Gap of a frustration-free condensate with 3 modes

N bosons with annihilators a, b, c have the Hamiltonian H/N, where H = 3B₁†B₁ + 3B₂†B₂ + 2B₃†B₃ + B₄†B₄ + 3B₅†B₅ and
B₁ = 2a² − ab
B₂ = a² − ac
B₃ = b² − 2bc
B₄ = b² − 4c²
B₅ = bc − 2c²
Bound the least nonzero level Δ as N → ∞.

All bounds are rounded outwards (lower ones down, upper ones up). The percentage width comes from the printed bounds.

H is a sum of positive terms hᵢⱼ, one for each pair of particles. On monomials in the creation operators it acts by differentiation, and is an integer matrix. Two particles: H = [[30,−6,−3], [−12,3,0], [−6,0,3]] on a²,ab,ac; H = [[6,−4,−8], [−8,11,−12], [−8,−6,56]] on b²,bc,c². So a pair term has norm at most 58.461.

Upper bounds. A condensate φ on which every B vanishes has zero energy. Move one boson to an eigenvector of the weighted sum of ∇B∇Bᵀ/|φ|². That state is an eigenstate of H/N up to an error of order 1/√N, so each nonzero eigenvalue x is at least Δ. For example, by amplitudes a:b:c,
0:2:1 has [[15,0,0], [0,27,−54], [0,−54,108]]/5, x(x − 3)(x − 27) = 0, so Δ ≤ 3.
1:2:1 has [[5,−2,−1], [−2,10,−18], [−1,−18,37]]/2, x(x − 3)(x − 23) = 0, so Δ ≤ 3.

Lower bounds. H² sums products of pair terms that coincide (≥ 0), share one particle (T) or are disjoint (R ≥ 0). If T + tR ≥ κH for n particles and some fixed t, averaging over the n-subsets of N particles gives T + tR(n − 3)/(N − 3) ≥ κH(N − 2)/(n − 2). For large N the left side is at most H², so Δ ≥ κ/(n − 2). For n = 3, κ is the least generalized eigenvalue away from the zero mode. On the classes of connected states on which H acts:
a³,a²b,a²c,ab²,abc,ac²: H = [[90,−12,−6,0,0,0], [−36,36,0,−12,−3,0], [−18,0,36,0,−6,−6], [0,−12,0,12,−4,−8], [0,−6,−12,−8,17,−12], [0,0,−6,−8,−6,62]], T = [[5670,−1116,−558,144,72,36], [−3348,738,180,−156,−12,132], [−1674,180,468,96,−84,−318], [432,−156,96,90,−48,−96], [432,−24,−168,−96,150,−144], [108,132,−318,−96,−72,690]], (κ² − 66κ + 9)(1194κ³ − 32263κ² + 214605κ − 118926) = 0, κ = 33 − 6√30
b³,b²c,bc²,c³: H = [[18,−8,−8,0], [−24,28,−20,−24], [−24,−20,78,−36], [0,−8,−12,168]], T = [[312,−168,−160,480], [−504,986,−860,−2640], [−480,−860,3386,−6156], [480,−880,−2052,19032]], 2κ³ − 343κ² + 14327κ − 151844 = 0, κ = 16.47
So Δ ≥ 0.136.
For n = 4, t = 1, κ is the least generalized eigenvalue away from the zero mode. On the classes of connected states on which H acts:
the 10 states connected to a⁴: κ = 0.3279
b⁴,b³c,b²c²,bc³,c⁴: H = [[36,−12,−8,0,0], [−48,51,−28,−24,0], [−48,−42,106,−48,−48], [0,−24,−32,201,−72], [0,0,−8,−18,336]], T + R = [[1464,−648,−352,672,384], [−2592,3858,−2424,−3360,3072], [−2112,−3636,10412,−10584,−15072], [2688,−3360,−7056,33318,−32688], [384,768,−2512,−8172,94944]], κ = 36.94
So Δ ≥ 0.163.

Lower bounds on Δ as n grows. Knabe's version uses only the n-particle gap ε and the pair term's norm, and the other columns are κ/(n − 2):
n | largest matrix | gap ε of H ≥ | Knabe (ε − 58.461)/(n − 2) | t = 0 | t = 1 | t = 100 | seconds
3 | 6 | 17.04 | none | 0.136 | 0.136 | 0.136 | 0.02
4 | 10 | 33.32 | none | 0.136 | 0.163 | 0.267 | 0.03
5 | 15 | 33.57 | none | 0.136 | 0.191 | 0.397 | 0.03
7 | 28 | 34.22 | none | 0.136 | 0.245 | 0.652 | 0.04
10 | 55 | 35.62 | none | 0.136 | 0.327 | 1.01 | 0.05
15 | 120 | 39.02 | none | 0.136 | 0.463 | 1.55 | 0.09
25 | 325 | 49.84 | none | 0.136 | 0.732 | 2.29 | 0.7

So 2.29 ≤ Δ ≤ 3, a width of 24% of the upper bound. A worst state (uncertified) at n = 25, t = 100 has mean composition 11:71:18%, against 17:67:17% (100% in all before rounding) for the nearest tied best condensate above.